A two-electron CdSe quantum dot in a magnetic field

Two electrons move in a continuous plane with ħω₀ = 1 meV of parabolic confinement and a perpendicular field of 4 T. CdSe is modelled by one band with m* = 0.13, dielectric constant 9.5 and |g*| = 0.7, taking 1 hartree = 27211.4 meV and μ_B = 0.057884 meV/T as exact. Is the ground state a singlet or a triplet?

Bounds on ε, on energies and on the fields at which levels change order are rounded outwards (lower ones down, upper ones up). Percentages come from the printed bounds.

In meV, ½ħω_c = 0.057884 × 4/0.13 = 1.781046, ħω = √(1² + 1.781046²) = 2.042578, and the effective hartree is 27211.4 × 0.13/9.5² = 39.19648. So the relative motion is p² + r²/4 + λ/r with λ = √(39.19648/2.042578) = 4.380606. If λ/r raises its lowest level of angular momentum m by ε, the energy is 2.042578(2 + m + ε) − 1.781046m, less 0.7 × 0.057884 × 4 = 0.162075 for the triplets of odd m. Only m ≥ 0 can win.

In the free state, Bazley gives ε ≥ min(λ/⟨r⟩, 2), and first order ε ≤ λ⟨r⟩/(2m + 1). The tangent 1/r ≥ 3/2a − r²/2a³ leaves an oscillator.
m | ⟨r⟩ | Bazley | a | tangent | first order
0 | √(π/2) | 2.000 | 2.2 | 2.9868 + 1(√0.1772 − 1), so 2.407 | 5.491
1 | (3/2)√(π/2) | 2.000 | 2.5 | 2.6284 + 2(√0.4393 − 1), so 1.953 | 2.746
2 | (15/8)√(π/2) | 1.864 | 2.8 | 2.3468 + 3(√0.6009 − 1), so 1.672 | 2.059
3 | (35/16)√(π/2) | 1.597 | 3.1 | 2.1196 + 4(√0.7059 − 1), so 1.480 | 1.716
4 | (315/128)√(π/2) | 1.420 | 3.4 | 1.9326 + 5(√0.7771 − 1), so 1.340 | 1.502
5 | (693/256)√(π/2) | 1.291 | 3.6 | 1.8253 + 6(√0.8122 − 1), so 1.232 | 1.352
6 | (3003/1024)√(π/2) | 1.191 | 3.9 | 1.6848 + 7(√0.8523 − 1), so 1.147 | 1.239

Now let f be that state times n powers of r. Rayleigh–Ritz gives upper bounds, and the inner projection λ/r ≥ λ|g⟩⟨g|r|g⟩⁻¹⟨g|, on the functions g = (free Hamiltonian − energy)f, gives lower ones.
m | at λ = 0 | simple bounds | n = 8
0 | 4.085 | [9.001, 15.301] | [10.28729, 10.28730]
1 | 4.185 | [8.269, 9.794] | [8.86645, 8.86646]
2 | 4.608 | [8.415, 8.814] | [8.44522, 8.44523]
3 | 4.708 | [7.969, 8.213] | [8.01752, 8.01753]
4 | 5.131 | [8.031, 8.200] | [8.07811, 8.07812]
5 | 5.231 | [7.867, 7.993] | [7.90982, 7.90983]
6 | 5.654 | [8.087, 8.186] | [8.12610, 8.12611]
The tangent at a = 4.1 puts m = 7 above 7.953 even with the Zeeman term, and rises by about 0.13 for each further m. So the ground state is the m = 5 triplet, with the m = 4 singlet 0.16828 to 0.16830 meV higher. Of the listed m, the simple bounds would leave m = 3 and 5 open.

The first five m have these energies at other fields, where a higher m may lie lower.
B (T) | ħω | λ | m = 0 | m = 1 | m = 2 | m = 3 | m = 4
0 | √(1 + 0²) = 1.000 | 6.261 | [5.897, 5.898] | [6.097, 6.098] | [6.597, 6.598] | [7.265, 7.266] | [8.029, 8.030]
1 | √(1 + 0.44526²) = 1.0946 | 5.984 | [6.323, 6.324] | [6.064, 6.065] | [6.218, 6.219] | [6.474, 6.475] | [6.915, 6.916]
2 | √(1 + 0.8905²) = 1.339 | 5.410 | [7.392, 7.393] | [6.717, 6.718] | [6.624, 6.625] | [6.590, 6.591] | [6.837, 6.838]
6 | √(1 + 2.672²) = 2.853 | 3.707 | [13.400, 13.401] | [11.301, 11.302] | [10.659, 10.660] | [9.948, 9.949] | [9.932, 9.933]
8 | √(1 + 3.562²) = 3.700 | 3.255 | [16.495, 16.496] | [13.761, 13.762] | [12.950, 12.951] | [12.005, 12.006] | [11.955, 11.956]
12 | √(1 + 5.343²) = 5.436 | 2.685 | [22.499, 22.500] | [18.586, 18.587] | [17.525, 17.526] | [16.178, 16.179] | [16.122, 16.123]

These selected pairs of levels provably change order:
m | n | between (T) | width/upper end | time
0 and 1 | 2 | not resolved | – | –
0 and 1 | 3 | 0.361 and 0.430 | 16% | 0.28 s
0 and 1 | 4 | 0.42122 and 0.42222 | 0.24% | 0.20 s
0 and 1 | 6 | 0.42180 and 0.42181 | 0.0024% | 0.16 s
1 and 3 | 8 | 1.73192 and 1.73193 | 0.00058% | 0.21 s
1 and 2 | 8 | 1.58540 and 1.58542 | 0.0013% | 0.23 s